Two coupled potential curves

(a) A particle on the line with two internal states has H = −d²/dx² + [[V₁, C], [C, V₂]] (ħ²/2m = 1), with V₁ = 4x² + x, V₂ = x² − 4x + 1 and C = x. Enclose its lowest energy E₀.
(b) As in (a), with C = 3x.
(c) As in (a), with C = 5x.

Bounds are rounded outwards (lower ones down, upper ones up). Gaps and percentages come from the rounded numbers as printed.

(a) Each channel obeys −d²/dx² ≥ W′ − W² with a W of its own. So with Uᵢ = Vᵢ + Wᵢ′ − Wᵢ², H ≥ E if U₁ > E and (U₁ − E)(U₂ − E) ≥ C² everywhere.

Take W₁ = W₂ = 4x/5 − 3/2, and E = −5/2. Then
  U₁ − E = 84x²/25 + 17x/5 + 21/20 = (84/25)(x + 85/168)² + 319/1680
  U₂ − E = 9x²/25 − 8x/5 + 41/20
  (U₁ − E)(U₂ − E) − C² = 756x⁴/625 − 519x³/125 + 413x²/500 + 529x/100 + 861/400 = (756/625)(x² − 865x/504 − 5/4)² + (1/105)(x + 21/4)² + 111x²/400
so E₀ ≥ −5/2 = −2.5.

Upper bound. Put exp(−a(x − bᵢ)²/2) in channel i, with overlap exp(−a(b₁ − b₂)²/4). For a = 1, b₁ = 2 and b₂ = 2, the channels' energies are 1/2 + 2 + 18 = 41/2 and 1/2 + 1/2 − 3 = −2, and their coupling is 2. So E₀ ≤ 37/4 − √((45/4)² + 4) = 37/4 − √2089/4 < −2.176.

So −2.500 ≤ E₀ ≤ −2.176, a gap of 32% of the height above the lower adiabatic curve's minimum (1.01). Numerically (uncertified) E₀ ≈ −2.1831. On the same scale the lower bound misses it by 31%, and the upper by 0.70%.

(b) Take W₁ = W₂ = 3x/4 − 3/2, and E = −4. Then
  U₁ − E = 55x²/16 + 13x/4 + 5/2 = (55/16)(x + 26/55)² + 381/220
  U₂ − E = 7x²/16 − 7x/4 + 7/2
  (U₁ − E)(U₂ − E) − C² = 385x⁴/256 − 147x³/32 − 25x²/16 + 7x + 35/4 = (385/256)(x² − 84x/55 − 2)² + (7/16)(x − 5/2)² + 1787x²/3520
so E₀ ≥ −4.

Take W₁ = x/3 − 2/3 and W₂ = 11x/12 − 2, and E = −19/5. Then
  U₁ − E = 35x²/9 + 13x/9 + 166/45 = (35/9)(x + 13/70)² + 1493/420
  U₂ − E = 23x²/144 − x/3 + 103/60
  (U₁ − E)(U₂ − E) − C² = 805x⁴/1296 − 1381x³/1296 − 7181x²/3240 + 5x/4 + 8549/1350 = (x − 2)²[(805/1296)(x + 1839/1610)² + 47339/463680] + (1/16)(x − 838/135)² + 200/729
so E₀ ≥ −19/5 = −3.8.

For a = 1, b₁ = 2 and b₂ = 9/4, the channels' energies are 1/2 + 2 + 18 = 41/2 and 1/2 + 1/2 − 47/16 = −31/16, and their coupling is 51e^(−1/64)/8. So E₀ ≤ 297/32 − √((359/32)² + 2601e^(−1/32)/64) < −3.5737.

So −3.8000 ≤ E₀ ≤ −3.5737, a gap of 22% of the height above the lower adiabatic curve's minimum (1.05). Numerically (uncertified) E₀ ≈ −3.57837. On the same scale the lower bounds −4.0000 and −3.8000 miss it by 40% and 21%, and the upper by 0.44%.

(c) Take W₁ = W₂ = 2x/3 − 7/4, and E = −20/3. Then
  U₁ − E = 32x²/9 + 10x/3 + 205/48 = (32/9)(x + 15/32)² + 335/96
  U₂ − E = 5x²/9 − 5x/3 + 253/48
  (U₁ − E)(U₂ − E) − C² = 160x⁴/81 − 110x³/27 − 4079x²/432 + 1505x/144 + 51865/2304 = (160/81)(x² − 33x/32 − 3)² + (89/288)(x − 255/89)² + 150115/68352
so E₀ ≥ −20/3 > −6.667.

Take W₁ = x/5 − 4/5 and W₂ = 4x/5 − 2, and E = −33/5. Then
  U₁ − E = 99x²/25 + 33x/25 + 154/25 = (99/25)(x + 1/6)² + 121/20
  U₂ − E = 9x²/25 − 4x/5 + 22/5
  (U₁ − E)(U₂ − E) − C² = 891x⁴/625 − 1683x³/625 − 4009x²/625 + 22x/25 + 3388/125 = (891/625)(x² − 17x/18 − 10/3)² + (5819/4000)(x − 64/23)² + 1453x²/4000
so E₀ ≥ −33/5 = −6.6.

For a = 1, b₁ = 9/4 and b₂ = 5/2, the channels' energies are 1/2 + 2 + 45/2 = 25 and 1/2 + 1/2 − 11/4 = −7/4, and their coupling is 95e^(−1/64)/8. So E₀ ≤ 93/8 − √((107/8)² + 9025e^(−1/32)/64) < −6.139.

So −6.600 ≤ E₀ ≤ −6.139, a gap of 42% of the height above the lower adiabatic curve's minimum (1.10). Numerically (uncertified) E₀ ≈ −6.1525. On the same scale the lower bounds −6.667 and −6.600 miss it by 47% and 41%, and the upper by 1.2%.